Building the Kantorovich potential of three electrons on 8 sites of a honeycomb lattice

A finite lattice model has three electrons, at most one per site. Along two unit vectors at 60°, the sites are A (2,0), B (2,1), C (3,1), D (0,2), E (1,2), F (3,2), G (2,3), H (2,4):

    A
     B C
  D E   F
       G
        H

The gate-screened pair energy 120(1/r − 1/√(r² + 36)) is rounded to w = 100, 50, 41, 27, 22, 17, 13 at squared distances r² = 1, 3, 4, 7, 9, 12, 16. The mean occupations are ρ = A 0.2, B 0.6, C 0.5, D 0.2, E 0.6, F 0.4, G 0.4, H 0.1. A plan is a mixture of configurations (lists of occupied sites) with these means, and V is the least mean repulsion of any plan. No quantum state with these occupations has less.

The pair energies are
    B   C  D   E   F   G   H
A 100  50 41  50  27  22  13
B     100 50 100  50  41  22
C         27  50 100  50  27
D            100  22  27  17
E                 41  50  27
F                    100  50
G                        100

Given any potential u on the sites, call a configuration's repulsion minus its sum of u its net energy. If c is the lowest of the 56 net energies, averaging gives V ≥ c + Σ u_i ρ_i. Start from the Hartree potential Σ_{j≠i} w_ij ρ_j, rounded: u = A 144, B 179, C 168, D 133, E 154, F 159, G 139, H 109. The lowest is BDF, with c = 122 − 179 − 133 − 159 = −349, so V ≥ −349 + 469.3 = 120.3.

If every lowest configuration has at most k electrons in a set S, but ρ(S) > k, raising u on S by δ gains δ(ρ(S) − k), until a fuller configuration ties. Each step scans many sets for an S with a large gain. It lists the configurations that are lowest, then one that ties with them soonest and its present net energy.
1. S = BCEFG has ρ = 2.5 but gets 2 from BDF. CEG has 3 there, at 150 − 168 − 154 − 139 = −311, so δ = 38. Now u = (144, 217, 206, 133, 192, 197, 177, 109), c = −425, V ≥ 139.3.
2. S = ABCH has ρ = 1.4 but gets 1 from BDF, CEG. BCG has 2 there, at 191 − 217 − 206 − 177 = −409, so δ = 16. Now u = (160, 233, 222, 133, 192, 197, 177, 125), c = −441, V ≥ 145.7.
3. S = ABE has ρ = 1.4 but gets 1 from BCG, BDF, CEG. AEF has 2 there, at 118 − 160 − 192 − 197 = −431, so δ = 10. Now u = (170, 243, 222, 133, 202, 197, 177, 125), c = −451, V ≥ 149.7.
4. S = ABDEGH has ρ = 2.1 but gets 2 from AEF, BCG, BDF, BEF, CEG. BDG has 3 there, at 118 − 243 − 133 − 177 = −435, so δ = 16. Now u = (186, 259, 222, 149, 218, 197, 193, 141), c = −483, V ≥ 151.3.
5. S = ABCDEH has ρ = 2.2 but gets 2 from AEF, BCG, BDF, BDG, BEF, CEG. CEH has 3 there, at 104 − 222 − 218 − 141 = −477, so δ = 6. Now u = (192, 265, 228, 155, 224, 197, 193, 147), c = −495, V ≥ 152.5.
6. S = ABCDE has ρ = 2.1 but gets 2 from AEF, BCG, BDF, BDG, BEF, CEG, CEH. ACE has 3 there, at 150 − 192 − 228 − 224 = −494, so δ = 1. Now u = (193, 266, 229, 156, 225, 197, 193, 147), c = −497, V ≥ 152.6.

The lowest configurations can now be mixed into ρ, and such a plan attains the bound:
probability | configuration | repulsion | sum of u
0.2 | BCG | 100 + 41 + 50 = 191 | 688
0.2 | BEF | 100 + 50 + 41 = 191 | 688
0.1 | ACE | 50 + 50 + 50 = 150 | 647
0.1 | AEF | 50 + 27 + 41 = 118 | 615
0.1 | BDF | 50 + 50 + 22 = 122 | 619
0.1 | BDG | 50 + 41 + 27 = 118 | 615
0.1 | CEG | 50 + 50 + 50 = 150 | 647
0.1 | CEH | 50 + 27 + 27 = 104 | 601
Hence V = 0.2·191 + 0.2·191 + 0.1·150 + 0.1·118 + 0.1·122 + 0.1·118 + 0.1·150 + 0.1·104 = 152.6, which is 82.15 below the mean field, Σ_{i<j} w_ij ρ_i ρ_j = 234.75. Relative to that 82.15, the gap was 39% initially, 16% after step 1, 3.5% after step 3 and 0.12% after step 5.